Quantum bond vibrations in a C₂₄H₁₄⁺ skeleton with six six-membered rings

In a Su–Schrieffer–Heeger model without Coulomb terms, 23 π electrons in all, each of spin ½, move on 24 carbon atoms, bonded along 1–2–3–4–5–6–7–8–9–10–1, 3–8, 5–17–16–15–14–6, 7–11–12–13–14, 13–20–21–22–23–24–19–20, 15–18–19. The one-electron matrix h has −t on each of the 29 bonds, and each t is the coordinate of its own untruncated oscillator, with the potential (t − 1)²/κ and the quantum ω. In units of an unstrained bond's hopping, κ = 0.6 and ω = 0.1. Enclose the ground energy E, counted from the free oscillators' zero-point energy.

Bounds are rounded outwards (lower ones down, upper ones up), and both terms of a bond's energy are rounded so as to lower it. The tables' gaps come from the printed numbers.

At t = 1, det(x + h) = (x − 1)³(x + 1)³(x − 2)(x + 2)(x⁸ − 11x⁶ − 2x⁵ + 36x⁴ + 10x³ − 38x² − 10x + 7)(x⁸ − 11x⁶ + 2x⁵ + 36x⁴ − 10x³ − 38x² + 10x + 7). The occupied Hückel levels are −2.604, −2.309, −2.000, −1.805, −1.606, −1.392, −1.238, −1.000, −1.000, −1.000, −0.682, −0.342, the last singly, which before rounding give −33.612. A Lewis structure that doubles 1–10, 2–3, 4–5, 6–14, 7–11, 8–9, 12–13, 15–18, 16–17, 19–24, 20–21, at t = 1.6, gives E ≤ −11·2.6 = −28.6.

At any geometry the electrons' energy is at least −tr|X| − μ, with X = h − μ, and tr|X| ≤ tr(A + XA⁻¹X)/2 for every matrix A > 0. That is quadratic in the t's, so H lies above a set of softened harmonic oscillators. For μ = 0 and a diagonal A, each atom adds −A/2. A bond gains −ct², with c the mean of 1/A on its two atoms, and its ground energy is −c/(1 − κc) + (ω/2)(√(1 − κc) − 1).
A = 2.2, as in McClelland's bound, gives E ≥ −24·1.1 − 29(0.625 + 0.0074) = −44.7396. Better, take A = 2 on the 14 atoms with two bonds and 2.4 on the ten atoms with three bonds:
eight bonds of type 2–2: c = 1/2, 1 − κc = 7/10, energy −0.7143 − 0.0082
twelve bonds of type 2–3: c = 11/24, 1 − κc = 29/40, energy −0.6322 − 0.0075
nine bonds of type 3–3: c = 5/12, 1 − κc = 3/4, energy −0.5556 − 0.0067
So E ≥ −(14·2 + 10·2.4)/2 − 8·0.7225 − 12·0.6397 − 9·0.5623 = −44.5171.

From above, relaxing the bonds to t = 1 + κp, with p the bond order, moves the levels to −3.46, −3.09, −2.71, −2.46, −2.18, −1.86, −1.68, −1.40, −1.39, −1.32, −0.96, −0.49, at an elastic cost of 5.953. From the unrounded levels, that determinant gives E ≤ −39.556, and mixing in states with one phonon and one electron–hole pair gives E ≤ −39.643 (40 ms). The tables give upper minus lower bound relative to the upper bound's gain over Hückel, here 6.031. The choice A = |X|, with μ at the Fermi level, makes the inequality exact at one geometry, but here μ lies on the half-filled level, so |X| is singular. The first two rows are worked above, and the last bound is a separate certificate with a full matrix A.
A | E ≥ | gap
a number | −44.7396 | 85%
by number of bonds | −44.5171 | 81%
optimized (20 ms) | −40.074 | 7.1%

The optimized A leaves frequencies of 0.52 to 0.86 times ω. Against the determinant it loses 0.518, 24% of that in the potential's minimum and 76% in zero-point energy, while the phonon admixture gains 0.087. Uncertified:
bonds | relaxed t | mean t in the lower bound
1–2, 23–24 | 1.44 | 1.43
1–10, 8–9, 20–21, 22–23 | 1.36 | 1.36
2–3, 6–14, 19–24 | 1.32 | 1.32
3–4, 18–19 | 1.34 | 1.34
3–8, 19–20 | 1.31 | 1.31
4–5, 15–18 | 1.35 | 1.36
5–6, 14–15 | 1.29 | 1.29
5–17, 15–16 | 1.31 | 1.30
6–7, 13–14 | 1.33 | 1.33
7–8, 13–20 | 1.26 | 1.26
7–11, 12–13 | 1.35 | 1.34
9–10, 21–22 | 1.41 | 1.41
11–12 | 1.42 | 1.42
16–17 | 1.44 | 1.44

one change | range of relaxed t | E ≥, optimized A | E ≤ | gap
ω = 0.03 | as above | −39.776 | −39.583 | 3.2%
ω = 0.3 | as above | −40.788 | −39.789 | 16%
ω = 0.5 | as above | −41.428 | −39.910 | 24%
ω = 1 | as above | −42.893 | −40.147 | 42%
κ = 0.1 | 1.04 to 1.07 | −34.738 | −34.620 | 12%
κ = 0.2 | 1.09 to 1.14 | −35.818 | −35.627 | 9.5%
κ = 0.3 | 1.13 to 1.22 | −36.889 | −36.632 | 8.5%
κ = 1.2 | 1.50 to 1.90 | −46.404 | −45.656 | 6.2%
κ = 1.5 | 1.61 to 2.15 | −49.573 | −48.661 | 6.1%